Weighted clusters for the spin-1/2 XXZ model in a field on the diamond-decorated square lattice, J = (1, 1), Δ = 0.5, h = 0.8

Spins 1/2 sit on the infinite square lattice with every bond replaced by a bonded pair of sites, each joined to both its ends. Its 2D cell has five sites (A, B1 to B4), and B1(0,−1) is B1 shifted by (0,−1) cells. Each cell's ten bonds form two symmetry classes:
class 1, J₁ = 1: A–B1, A–B1(0,−1), A–B2, A–B2(0,−1), A–B3, A–B3(1,0), A–B4, A–B4(1,0) (making a connected net)
class 2, J₂ = 1: B1–B2, B3–B4 (making dimers)
H = Σ J (SˣᵢSˣⱼ + SʸᵢSʸⱼ + Δ SᶻᵢSᶻⱼ) − h Σ Sᶻᵢ counts each bond once, with Δ = 0.5, h = 0.8 and ħ = 1. Bound the ground-state energy per site, e.

Bounds are rounded outwards (lower ones down, upper ones up), and the levels in the term-by-term sum down. Gaps and percentages come from the printed numbers.

Let t₁, t₂ be the means of ⟨SˣSˣ + SʸSʸ⟩ over each class, z₁, z₂ those of ⟨SᶻSᶻ⟩ over each class and m(A), m(B) those of ⟨Sᶻ⟩ over each letter's sites. Then e = 1.6 t₁ + 0.4 t₂ + 0.8 z₁ + 0.2 z₂ − 0.16 m(A) − 0.64 m(B). Let each bond take the field 0.1 |J| from an A site and (4/15)|J| from a B site. One bond splits by its total Sᶻ, with levels −0.125 ± √(0.5² + (1/12)²), −7/120, 37/120 in class 1; −0.625, 0.375, −17/120, 47/120 in class 2. Term by term, e ≥ −(8/5) × 0.6319 − (2/5) × 0.625 > −1.2611.

Any state bounds e from above. These repeat a unit along the given cell vectors, perhaps with commuting or disjoint gates on top, so that interval arithmetic can evaluate them on the infinite lattice.
optimized unit | repeated by | e ≤
five unentangled spins | (1,0) (0,1) | −0.4418
five spins with 10 commuting gates exp(−iθSᶻSᶻ), one a bond, in local axes | (1,0) (0,1) | −0.5163
one 15-site cluster | (1,0) (0,3) | −0.4945
one 15-site cluster joined by two 4-site and one 3-site gate | (1,1) (1,−2) | −0.5266

For Anderson's cluster bound, spread one cell's total couplings, 8 for t₁, 2 for t₂, 4 for z₁, 1 for z₂, −0.8 for m(A) and −3.2 for m(B), over the matching terms in a cluster, to make an operator W. Averaged over its symmetry copies, ⟨W⟩ = 5e in the ground state, so e ≥ λ/5 for its lowest eigenvalue λ. The weights can be tuned, and other terms added with weights that cancel over equivalent places, since neither changes that average. These are six of 45 clusters tried with tuned weights, each the best trade-off of bound and simplicity in its size range, except V, picked as a weaker contrast:
I, B1 with its three neighbours and one further site: B1, A, B2, A(0,1), B1(0,−1)
II, a triangle with four of its seven neighbours: A, B1, B2, A(0,1), B1(0,−1), B3, B3(1,0)
III, A with its eight neighbours: A, B1, B2, B3, B4, B1(0,−1), B2(0,−1), B3(1,0), B4(1,0)
IV, a triangle with its seven neighbours and two further sites: A, B1, B2, A(0,1), B1(0,−1), B2(0,−1), B3, B4, B3(1,0), B4(1,0), A(1,0), A(−1,0)
V, a class-1 octagon with four of its 20 neighbours: A, B1, A(0,1), B3(0,1), A(−1,1), B1(−1,0), A(−1,0), B3, B2, B4, B2(−1,0), B4(0,1)
VI, A with its eight neighbours and four further sites: A, B1, B2, B3, B4, B1(0,−1), B2(0,−1), B3(1,0), B4(1,0), A(1,0), A(−1,0), A(0,1), A(0,−1)

The table has certified lower bounds on e, with the number of free weights in brackets. The gap is from a row's best bound to the best trial state's energy, relative to that energy's magnitude, 0.5266.
cluster | sites | bonds by class | equal weights | tuned weights | added pair terms | added three-site terms | gap | seconds
I | 5 | 5+1 | −0.6592 | −0.6319 (11) | none free | −0.6319 (23) | 20% | 0.2
II | 7 | 7+1 | −0.6606 | −0.5916 (14) | −0.5914 (18) | −0.5914 (46) | 12% | 0.6
III | 9 | 8+4 | −0.5615 | none free | none free | none free | 6.6% | 0.5
IV | 12 | 14+4 | −0.5996 | −0.5436 (16) | −0.5414 (32) | −0.5412 (194) | 2.8% | 14
V | 12 | 16+4 | −0.5938 | none free | none free | none free | 13% | 0.4
VI | 13 | 16+4 | −0.5942 | −0.5413 (3) | none free | not run | 2.8% | 2
On IV, tuned weights close 77% of the gap from −0.5996, added pair terms 3.0% and added three-site terms 0.27%. The 9 sites of III beat the 12 of V by 0.0323.

Number the sites of VI from 1 to 13. Each row's terms share its weight evenly.
for | terms | equal weight | mean in a ground state of that W | tuned weight
t₁ | 1–2, 1–3, 1–4, 1–5, 1–6, 1–7, 1–8, 1–9 | 4 | −0.156 | 6.66
t₁ | 2–12, 3–12, 4–11, 5–11, 6–13, 7–13, 8–10, 9–10 | 4 | −0.287 | 1.34
t₂ | 2–3, 4–5, 6–7, 8–9 | 2 | 0.117 | 2
z₁ | 1–2, 1–3, 1–4, 1–5, 1–6, 1–7, 1–8, 1–9 | 2 | −0.126 | 3.02
z₁ | 2–12, 3–12, 4–11, 5–11, 6–13, 7–13, 8–10, 9–10 | 2 | −0.188 | 0.98
z₂ | 2–3, 4–5, 6–7, 8–9 | 1 | 0.133 | 1
m(A) | 1 | −0.16 | −0.273 | −0.36
m(A) | 10, 11, 12, 13 | −0.64 | −0.281 | −0.44
m(B) | 2, 3, 4, 5, 6, 7, 8, 9 | −3.2 | 0.362 | −3.2
Equal weights let t₁ be −0.287 on 2–12 but −0.156 on the equivalent 1–2. Tuning gives these two terms the weights 0.17 and 0.83, and both means become −0.168 in a mixture of the tuned W's lowest states. For total Sᶻ = 1/2, 3/2, 5/2, 7/2, 9/2, W's lowest levels are −2.4059, −2.7061, −2.7062, −2.6829, −2.6368, and no other sector goes below the least of them. With these rounded weights, interval Cholesky factorization proves W ≥ −2.7062, so e ≥ −0.5413.

The best lower bound is the table's entry for IV with added three-site terms, whose certificate isn't printed. So −0.5412 ≤ e ≤ −0.5266, which is 0.0848 to 0.0994 below the unentangled state's −0.4418. Diagonalizing 10 sites with periods (1,1) (1,−1) gives an uncertified −0.5516, which the lower bound rules out for the infinite lattice.
uncertified mean | optimum of cluster IV | best trial state | difference × coefficient in e
t₁ | −0.1682 | −0.1389 | 0.0469
t₂ | 0.0686 | 0.0444 | −0.0097
z₁ | −0.1269 | −0.1532 | −0.0210
z₂ | 0.1814 | 0.2026 | 0.0042
m(A) | −0.2335 | −0.2949 | 0.0098
m(B) | 0.4243 | 0.4487 | −0.0156
The last column adds up to 0.0146, which is cluster IV's gap.

Retuning cluster IV, without added terms, at other values of h gives these bounds, beside some of its uncertified means:
h | e ≥ | m(A) | m(B)
0.2 | −0.3854 | −0.10 | 0.22
0.4 | −0.4293 | −0.20 | 0.38
0.6 | −0.4854 | −0.23 | 0.42
1 | −0.6027 | −0.24 | 0.43
1.2 | −0.6621 | −0.24 | 0.43
1.6 | −0.7821 | −0.23 | 0.43
Used as a trial state at another h, the original ground state has energy e + (−0.2 m(A) − 0.8 m(B))(h − 0.8), which can't be below that row's bound. Since e ≤ −0.5266, h = 1.6 gives 0.2 m(A) + 0.8 m(B) ≤ (−0.7821 + 0.5266)/(−0.8) ≤ 0.320 and h = 0.4 gives 0.2 m(A) + 0.8 m(B) ≥ (−0.4293 + 0.5266)/0.4 ≥ 0.243.